Weighted clusters for the spin-1/2 Heisenberg model on the doubly decorated body-centred cubic lattice, J = (1, 0.2)

Spins 1/2 sit on the infinite body-centred cubic lattice with two extra sites in a row on every bond. Its 3D cell has nine sites (A, B1 to B8), and B4(−1,−1,−1) is B4 shifted by (−1,−1,−1) cells. Each cell's twelve bonds form two symmetry classes:
class 1, J₁ = 1: A–B1, A–B2, A–B3, A–B4, A–B5, A–B6, A–B7, A–B8 (making eight-arm stars)
class 2, J₂ = 0.2: B1–B4(−1,−1,−1), B2–B3(1,0,0), B5–B8(0,1,0), B6–B7(0,0,−1) (making dimers)
H = Σ J Sᵢ·Sⱼ counts each bond once, with ħ = 1. Bound the ground-state energy per site, e.

Bounds are rounded outwards (lower ones down, upper ones up). Gaps and percentages come from the printed numbers.

Let c₁, c₂ be the means of ⟨S·S⟩ over each class. Then e = (8/9)c₁ + (4/45)c₂. Adding angular momenta shows c₁ + c₂ ≥ −1 on a two-arm star (B1, A, B4(−1,−1,−1)) and 8c₁ ≥ −5/2 on an eight-arm star. Multiplying by 4/45 and 0.1 and summing gives e ≥ −0.3389.

Any state bounds e from above. These repeat a unit along the given cell vectors, perhaps with commuting or disjoint gates on top, so that interval arithmetic can evaluate them on the infinite lattice.
optimized unit | repeated by | e ≤
18 unentangled spins | (1,1,0) (1,0,1) (0,1,1) | −0.2444
18 spins with 24 commuting gates exp(−iθSᶻSᶻ), one a bond, in local axes | (1,1,0) (1,0,1) (0,1,1) | −0.3021
two 9-site clusters | (1,1,0) (1,0,1) (0,1,1) | −0.2988
two 9-site clusters joined by two 3-site and six 2-site gates | (1,1,0) (1,0,1) (0,1,1) | −0.3034

For Anderson's cluster bound, spread one cell's total couplings, 8 for c₁ and 0.8 for c₂, over the matching terms in a cluster, to make an operator W. Averaged over its symmetry copies, ⟨W⟩ = 9e in the ground state, so e ≥ λ/9 for its lowest eigenvalue λ. The weights can be tuned, and other terms added with weights that cancel over equivalent places, since neither changes that average. These are six of 43 clusters tried with tuned weights, each the best trade-off of bound and simplicity in its size range, except V, picked as a weaker contrast:
I, B1 with its two neighbours and two further sites: B1, B4(−1,−1,−1), A, B4, B1(1,1,1)
II, B1 with its two neighbours and five further sites: B1, B4(−1,−1,−1), A, B4, B1(1,1,1), B3, B6, B8
III, A with its eight neighbours and two further sites: A, B1, B4, B2, B5, B7, B3, B6, B8, B4(−1,−1,−1), B1(1,1,1)
IV, A with its eight neighbours and four further sites: A, B1, B4, B2, B5, B7, B3, B6, B8, B4(−1,−1,−1), B2(−1,0,0), B5(0,−1,0), B7(0,0,−1)
V, B1 with its two neighbours and ten further sites: B1, B4(−1,−1,−1), A, A(−1,−1,−1), B4, B1(1,1,1), B3, B6, B8, B2, B5, B7, A(1,1,1)
VI, A with its eight neighbours and five further sites: A, B1, B4, B2, B5, B7, B3, B6, B8, B4(−1,−1,−1), B1(1,1,1), B2(−1,0,0), B5(0,−1,0), B7(0,0,−1)

The table has certified lower bounds on e, with the number of free weights in brackets. The gap is from a row's best bound to the best trial state's energy, relative to that energy's magnitude, 0.3034.
cluster | sites | bonds by class | equal weights | tuned weights | added pair terms | added four-site terms | gap | seconds
I | 5 | 2+2 | −0.4754 | none free | none free | none free | 57% | <0.1
II | 8 | 5+2 | −0.3515 | −0.3507 (3) | −0.3477 (6) | −0.3477 (14) | 15% | 0.2
III | 11 | 8+2 | −0.3198 | −0.3180 (1) | −0.3105 (4) | −0.3104 (33) | 2.3% | 0.6
IV | 13 | 8+4 | −0.3140 | −0.3136 (4) | −0.3104 (16) | not run | 2.3% | 2
V | 13 | 10+2 | −0.3634 | −0.3166 (2) | −0.3094 (6) | −0.3094 (35) | 2.0% | 2
VI | 14 | 8+5 | −0.3127 | −0.3124 (5) | −0.3099 (22) | not run | 2.1% | 4
On V, tuned weights close 78% of the gap from −0.3634, added pair terms 12% and added four-site terms none.

Number the sites of VI from 1 to 14. Each row's terms share its weight evenly.
for | terms | equal weight | mean in a ground state of that W | tuned weight
c₁ | 1–2 | 1 | −0.298 | 1.04
c₁ | 1–3 | 1 | −0.298 | 1.05
c₁ | 1–4, 1–5, 1–6 | 3 | −0.317 | 2.77
c₁ | 1–7, 1–8, 1–9 | 3 | −0.298 | 3.14
c₂ | 2–10 | 0.16 | −0.464 | 0.16
c₂ | 3–11 | 0.16 | −0.464 | 0.16
c₂ | 7–12, 8–14, 9–13 | 0.48 | −0.464 | 0.48
Equal weights let c₁ be −0.317 on 1–4 but −0.298 on the equivalent 1–3. Tuning gives these two terms the weights 0.92 and 1.1, and both means become −0.306 in a mixture of the tuned W's lowest states. For total Sᶻ = 0, 1, 2, 3, 4, W's lowest levels are −2.8114, −2.8114, −2.7552, −2.6741, −2.5710, and no other sector goes below the least of them. With these rounded weights, interval Cholesky factorization proves W ≥ −2.8115, so e ≥ −0.3124.

That optimum still tells apart operators that the lattice makes equivalent. Added terms equalize the set below, the best of up to four tried, using three of the 17 further free weights.
added terms | mean beforehand | weight
S·S on 2–4, 2–5, 2–6 | 0.238 | 0.7
S·S on 3–7, 3–8, 3–9 | 0.226 | −0.71
S·S on 4–5, 4–6, 5–6 | 0.250 | 0.71
S·S on 7–8, 7–9, 8–9 | 0.226 | −0.7
The seven earlier weights are now 0.98, 1.02, 2.95, 3.05, 0, 0.2, 0.6. With this rounding, W ≥ −2.7937, so e ≥ −0.3105, a gain of 0.0019. The table's −0.3099 comes from a separate certificate, with all 22 free weights tuned to seven decimals.

The best lower bound is the table's entry for V with added pair terms, whose certificate isn't printed. So −0.3094 ≤ e ≤ −0.3034, which is 0.0590 to 0.0650 below the unentangled state's −0.2444. Quantum Monte Carlo on 576 sites at temperature 1/40 gives an uncertified −0.3043 ± 0.0001, 85% of the way from the lower bound to the upper.
uncertified mean | optimum of cluster V | best trial state | difference × coefficient in e
c₁ | −0.3074 | −0.3074 | 0.0000
c₂ | −0.4062 | −0.3405 | 0.0058
The last column adds up to 0.0058, which differs from cluster V's gap of 0.0060 owing to rounding.

Retuning cluster IV, without added terms, at other values of J₂ gives these bounds, beside its uncertified means:
J₂ | e ≥ | c₁ | c₂
−0.4 | −0.3211 | −0.31 | 0.24
−0.2 | −0.2995 | −0.31 | 0.24
0 | −0.2778 | −0.31 | −0.04
0.4 | −0.3600 | −0.29 | −0.56
0.6 | −0.4118 | −0.28 | −0.60
1 | −0.5233 | −0.27 | −0.64
Used as a trial state at another J₂, the original ground state has energy e + ((4/9)c₂)(J₂ − 0.2), which can't be below that row's bound. Since e ≤ −0.3034, J₂ = 0.6 gives c₂ ≥ (−0.4118 + 0.3034)/(8/45) ≥ −0.610 and J₂ = 0 gives c₂ ≤ (−0.2778 + 0.3034)/(−4/45) ≤ −0.288.